Beyond T2 with three-electron density matrices: the formamidinium ion (H₂NCHNH₂⁺), (8e, 7o)

The model geometry is planar C2v, with these bond lengths in Å: each C–N 1.31; N1–H1, N2–H4 1.01; N1–H2, N2–H5 1.01; C–H3 1.09. Angles: N2–C–N1 126°, H1–N1–C 120°, H2–N1–C 123°. Dihedral: N2–C–N1–H1 180°. H is the Coulomb Hamiltonian of 8 electrons in the 7 natural orbitals of a ¹A₁ CASSCF/cc-pVDZ solution, with 8 inner orbitals (5 a₁, 3 b₂) kept full. This finite model is defined by its integrals in double precision, and its lower bounds say nothing about the continuum.

Orbitals (C2v labels; main atomic weights):
1 (b₁): π(C–N); N 2p 62%, C 2p 38%
2 (a₁): σ(N1–H1, N2–H4); N 2p 47%, H1/H4 1s 33%
3 (b₂): σ(N1–H1, N2–H4); N 2p 51%, H1/H4 1s 36%
4 (a₂): nonbonding π; N 2p 99%
5 (b₁): π*(C–N); C 2p 55%, N 2p 35%, non-valence 10%
6 (b₂): σ*(N1–H1, N2–H4); H1/H4 1s 60%, N 2p 23%
7 (a₁): σ*(N1–H1, N2–H4); H1/H4 1s 60%, N 2p 21%

The determinant Φ with occupations |2222000⟩ lies at −149.4824 hartree. E is H's lowest singlet eigenvalue, in millihartree (mEh) from there, and −E will be called the correlation energy. How much of the gap that the two-electron conditions leave do the four three-electron conditions close, and which of them matter?

Energy bounds are rounded outwards (lower ones down, upper ones up). The gaps and percentages that follow come from the printed numbers.

⟨H⟩ is linear in the one- and two-electron density matrices (the moments), so its minimum under conditions that every state obeys is a lower bound, here certified in interval arithmetic. The minimizing moments are called the optimum. With annihilators a, occupations n = a†a and their total N, ⟨B†B⟩ ≥ 0 for any linear combination B of monomials aa (D), a†a† (Q) or a†a (G). For aaa (T1) or a†aa (T2), the three-electron terms cancel in ⟨B†B + BB†⟩ ≥ 0. The moments are spin-invariant, and obey the sum rules ⟨X(N − 8)⟩ = ⟨XS_z⟩ = 0 for X = 1 or a†a.

Full CI (136 ¹A₁ functions) gives a state Ψ with the leading weights |2222000⟩ 0.964, |2220200⟩ 0.010, |2112011⟩ 0.0069, |0222200⟩ 0.0042, |2121110⟩ 0.0026, |2211101⟩ 0.0024. Ψ proves E ≤ −65.1799 and is numerically exact, so a lower bound's gap to that is its own slack. With two-electron moments alone:
conditions | E ≥ | gap | gap over −E | seconds
DQG | −69.89 | 4.7101 | 7.2% | 0.2
DQG+T1 | −66.124 | 0.9441 | 1.4% | 0.3
DQG+T1+T2 | −65.2748 | 0.0949 | 0.15% | 1.4

T1 and T2 each ask only that a sum of two squares be positive. With three-electron moments as further unknowns, each square can be held positive alone: ⟨B†B⟩ ≥ 0 for B of type aaa (D3) and a†a†a† (Q3), which add up to T1, and a†aa (E3) and a†a†a (F3), which add up to T2. The sum rules, now also with X = a†a†aa, tie the 56 electron triples to the 28 pairs. The unknowns grow from 197 to 1,995, and the new conditions are matrices of these sizes, by spatial symmetry.
operators | a₁ | a₂ | b₁ | b₂
D3, Q3, spin 1/2 | 28 | 28 | 28 | 28
D3, Q3, spin 3/2 | 8 | 11 | 8 | 8
E3, F3, spin 1/2 | 86 | 85 | 86 | 86
E3, F3, spin 3/2 | 36 | 39 | 36 | 36

Each line below adds some of them to DQG+T1+T2. An eigenvalue is the least value of a condition's mean square over B with coefficients of norm 1, and the last column has those below −10⁻⁵ of the conditions left out, at the optimum found. That optimum is uncertified. Its three-electron moments do not enter ⟨H⟩ and need not be unique, so one violated inequality can sometimes be mended at no cost, even where the whole condition cannot.
added | E ≥ | gap over −E | share of the DQG+T1+T2 gap closed | seconds | eigenvalues
D3 and Q3 | −65.2747 | 0.15% | 0.1% | 14 | E3 −0.00044, F3 −0.00046
E3 | −65.1899 | 0.015% | 89% | 13 | Q3 −0.00022, F3 −0.00035
F3 | −65.1817 | 0.0028% | 98% | 14 | D3 −0.00007, E3 −0.00007
E3 and F3 | −65.1809 | 0.0015% | 99% | 14 | –
all four | −65.1809 | 0.0015% | 99% | 16 | –

With D3 and Q3, the optimum violates F3, for example on orbitals 1 [π(C–N)], 2 [σ(N1–H1, N2–H4)], 4 [nonbonding π] and 6, 7 [σ*(N1–H1, N2–H4)]. Take B₁ = a†₁↑a†₇↑a₆↑, B₂ = a†₁↓a†₇↑a₆↓ and B₃ = a†₂↓a†₄↑a₇↓.
rounded mean of | Ψ | optimum
B₁†B₁ = (1−n₁↑)n₆↑(1−n₇↑) = n₆↑ − n₁↑n₆↑ − n₆↑n₇↑ + n₁↑n₆↑n₇↑ | 0.00025 | 0.00023
B₂†B₂ = (1−n₁↓)n₆↓(1−n₇↑) | 0.00021 | 0.00020
B₃†B₃ = (1−n₂↓)(1−n₄↑)n₇↓ | 0.00006 | 0.00007
B₁†B₂ = −(1−n₇↑)a†₁↓a†₆↑a₆↓a₁↑ | −0.00015 | −0.00015
B₁†B₃ = a†₆↑a₇↑a₁↑a†₂↓a†₄↑a₇↓ = a†₂↓a†₄↑a†₆↑a₇↓a₇↑a₁↑ | 0.00002 | −0.00015
B₂†B₃ = a†₆↓a₇↑a₁↓a†₂↓a†₄↑a₇↓ = a†₂↓a†₄↑a†₆↓a₇↓a₇↑a₁↓ | 0.00000 | −0.00005
For B = B₁ + B₂ + B₃, the last column gives ⟨B†B⟩ = 0.00023 + 0.00020 + 0.00007 − 2×0.00015 − 2×0.00015 − 2×0.00005 = −0.00020, against 0.00026 in Ψ. T2 lets this pass, because the optimum's ⟨BB†⟩ is about 0.99, which makes up for it. Imposing this 3×3 block alone gains next to nothing.

With E3, the optimum violates F3, for example on orbitals 1 [π(C–N)], 2, 3 [σ(N1–H1, N2–H4)] and 4 [nonbonding π]. Take B₁ = a†₃↑a†₄↑a₁↓, B₂ = a†₁↑a†₂↑a₁↓ and B₃ = a†₁↑a†₄↑a₃↓.
rounded mean of | Ψ | optimum
B₁†B₁ = n₁↓(1−n₃↑)(1−n₄↑) = n₁↓ − n₁↓n₃↑ − n₁↓n₄↑ + n₁↓n₃↑n₄↑ | 0.000400 | 0.000410
B₂†B₂ = (1−n₁↑)n₁↓(1−n₂↑) | 0.000128 | 0.000141
B₃†B₃ = (1−n₁↑)n₃↓(1−n₄↑) | 0.000003 | 0.000003
B₁†B₂ = n₁↓a†₁↑a†₂↑a₄↑a₃↑ | −0.000181 | −0.000233
B₁†B₃ = −(1−n₄↑)a†₁↑a†₁↓a₃↓a₃↑ | −0.000010 | 0.000046
B₂†B₃ = (1−n₁↑)a†₁↓a†₄↑a₃↓a₂↑ | 0.000000 | 0.000029
For B = B₁ + 2B₂ − 2B₃, the last column gives ⟨B†B⟩ = 0.000410 + 4×0.000141 + 4×0.000003 − 4×0.000233 − 4×0.000046 − 8×0.000029 = −0.000362, against 0.000240 in Ψ. T2 lets this pass, because the optimum's ⟨BB†⟩ is about 0.044, which makes up for it. Imposing this 3×3 block alone gains next to nothing.

The optima can be compared with Ψ. In this selection, n with no arrow counts both spins, and S is an orbital's spin.
rounded mean of | Ψ | all four | DQG+T1+T2 | DQG
n₁ | 1.989 | 1.989 | 1.989 | 1.983
n₂ | 1.983 | 1.983 | 1.982 | 1.982
n₃ | 1.982 | 1.982 | 1.982 | 1.981
n₄ | 1.974 | 1.974 | 1.974 | 1.972
n₅ | 0.036 | 0.036 | 0.037 | 0.042
n₆ | 0.018 | 0.018 | 0.018 | 0.021
n₇ | 0.018 | 0.018 | 0.018 | 0.019
a†₅↑a†₅↓a₄↓a₄↑ | −0.100 | −0.100 | −0.100 | −0.104
a†₅↑a†₅↓a₁↓a₁↑ | −0.065 | −0.065 | −0.065 | −0.084
a†₆↑a†₆↓a₃↓a₃↑ | −0.045 | −0.045 | −0.045 | −0.050
S₆·S₇ | −0.005 | −0.005 | −0.005 | −0.005
S₂·S₃ | −0.005 | −0.005 | −0.005 | −0.004

So −65.1809 ≤ E ≤ −65.1799. The three-electron conditions divide the gap by about 0.0949/0.0010 = 95, for 11 times the run time.